Lowest level of a bridge between two quantum wells with 500 meV barriers

In this cross-section the outer rectangles reach to infinity. The inner columns are 3, 3 and 3 nm wide, and the inner row is 5 nm high.

  1   [2]   3   [4]   5
  6   [7]  [8]  [9]  10
 11  [12]  13  [14]  15

Brackets mark the well material, with V = 0 and effective mass m = 0.04. Elsewhere V = 500 meV and m = 0.08. Bound the lowest level E of −∇·c∇ + V in the plane, where c = (38.1/m) meV·nm², and its binding energy below the continuum of the quantum wells. Then bound the probabilities of some well-occupied rectangles.

Bounds, including those on the binding energy and probabilities, are rounded outwards (lower ones down, upper ones up). Gaps, binding energies and the probabilities' ranges come from the printed bounds.

In meV and nm, c = 952.5 in the well and 476.3 outside. Motion along any one column or row costs at least that line's one-dimensional lowest level ε.

line | well widths | ε ≥
column 1, 6, 11 | no well | 500
column 2, 7, 12 | unbounded | 0
column 3, 8, 13 | 5 nm | 121.8
column 4, 9, 14 | unbounded | 0
column 5, 10, 15 | no well | 500
row 1, 2, 3, 4, 5 | 3 nm and 3 nm | 195.2
row 6, 7, 8, 9, 10 | 9 nm | 57
row 11, 12, 13, 14, 15 | 3 nm and 3 nm | 195.2

The outermost lines put the continuum's edge between 195.258 and 195.259. With ε as the potential along the other axis, and the smaller c throughout, the adiabatic bound is E ≥ 92.5 by columns and 114.5 by rows. Hard walls around a 9×5 nm rectangle give E ≤ 952.5×106π²/2025 ≤ 492.1, too high to show binding.

Hersch's method gives each shared border its own number p, and adds p∫ψ² over that border to the energy on one side and −p∫ψ² on the other, which changes nothing in total. Each rectangle then separates into intervals with these Robin coefficients at their ends (c∂ψ/∂n + pψ = 0), and E is at least the lowest rectangle's level. The table gives each interval's two coefficients and its ground state, with rounded constants and coordinates measured within the rectangle, and adds up the exact levels, each rounded down.

rectangle | x ends: ground state | y ends: ground state | level ≥
1 | (open, −410): exp(0.861x) | (−75, open): exp(−0.157y) | 500 − 353.0 − 11.9 = 135.1
2 | (410, 230): cos(0.431x − 0.78) | (−205, open): exp(−0.215y) | 177.3 − 44.2 = 133.1
3 | (−230, −230): cosh(0.646x − 0.97) | (−280, open): exp(−0.588y) | 500 − 198.6 − 164.7 = 136.7
4 | (230, 410): cos(0.431x − 0.51) | (−205, open): exp(−0.215y) | 177.3 − 44.2 = 133.1
5 | (−410, open): exp(−0.861x) | (−75, open): exp(−0.157y) | 500 − 353.0 − 11.9 = 135.1
6 | (open, −430): exp(0.903x) | (75, 75): cos(0.236y − 0.59) | 500 − 388.3 + 26.4 = 138.1
7 | (430, −70): sin(0.258x + 0.52) | (205, 205): cos(0.270y − 0.67) | 63.4 + 69.1 = 132.5
8 | (70, 70): cos(0.217x − 0.33) | (280, 280): cos(0.306y − 0.77) | 45.0 + 89.2 = 134.2
9 | (−70, 430): sin(0.258(3−x) + 0.52) | (205, 205): cos(0.270y − 0.67) | 63.4 + 69.1 = 132.5
10 | (−430, open): exp(−0.903x) | (75, 75): cos(0.236y − 0.59) | 500 − 388.3 + 26.4 = 138.1
11 | (open, −410): exp(0.861x) | (open, −75): exp(0.157y) | 500 − 353.0 − 11.9 = 135.1
12 | (410, 230): cos(0.431x − 0.78) | (open, −205): exp(0.215y) | 177.3 − 44.2 = 133.1
13 | (−230, −230): cosh(0.646x − 0.97) | (open, −280): exp(0.588y) | 500 − 198.6 − 164.7 = 136.7
14 | (230, 410): cos(0.431x − 0.51) | (open, −205): exp(0.215y) | 177.3 − 44.2 = 133.1
15 | (−410, open): exp(−0.861x) | (open, −75): exp(0.157y) | 500 − 353.0 − 11.9 = 135.1

Hence E ≥ 132.5, set by rectangles 7 and 9. Subdividing tightens this. Each row below uses the optimal p on its grid for the lower bound, and Rayleigh–Ritz with piecewise biquadratic functions for the upper one. Those end in exponential tails.

parts per inner side | per open side | numbers p | lower | upper | gap/binding | time
1 | 1 | 22 | 133.7 | 145.5 | 20% | 6 ms
2 | 2 | 104 | 136.2 | 138.1 | 3.3% | 20 ms
4 | 4 | 448 | 137.11 | 137.63 | 0.90% | 30 ms
8 | 8 | 1856 | 137.41 | 137.55 | 0.24% | 0.1 s
16 | 17 | 8068 | 137.505 | 137.538 | 0.057% | 0.9 s

It binds by 57.720 to 57.754 meV (the table divides by the first), where the adiabatic bound allows 80.8 and the certificate 62.8.

Add a potential ±v where the ground state has probability P. As a trial state it gives E(±v) ≤ E ± vP, so with E ≤ 137.538, Hersch's lower bounds on E(+v) and E(−v) confine P.

place | v | E(+v) ≥ | E(−v) ≥ | proved range of P | best trial state
8 | 5 | 138.839 | 135.976 | 26.0% to 31.3% | 28.6%
7 | 5 | 138.343 | 136.467 | 16.1% to 21.5% | 18.8%
2 | 5 | 137.682 | 137.140 | 2.8% to 8.0% | 5.4%
3 | 5 | 137.590 | 137.243 | 1.0% to 5.9% | 3.5%
the barrier | 5 | 138.025 | 136.805 | 9.7% to 14.7% | 12.2%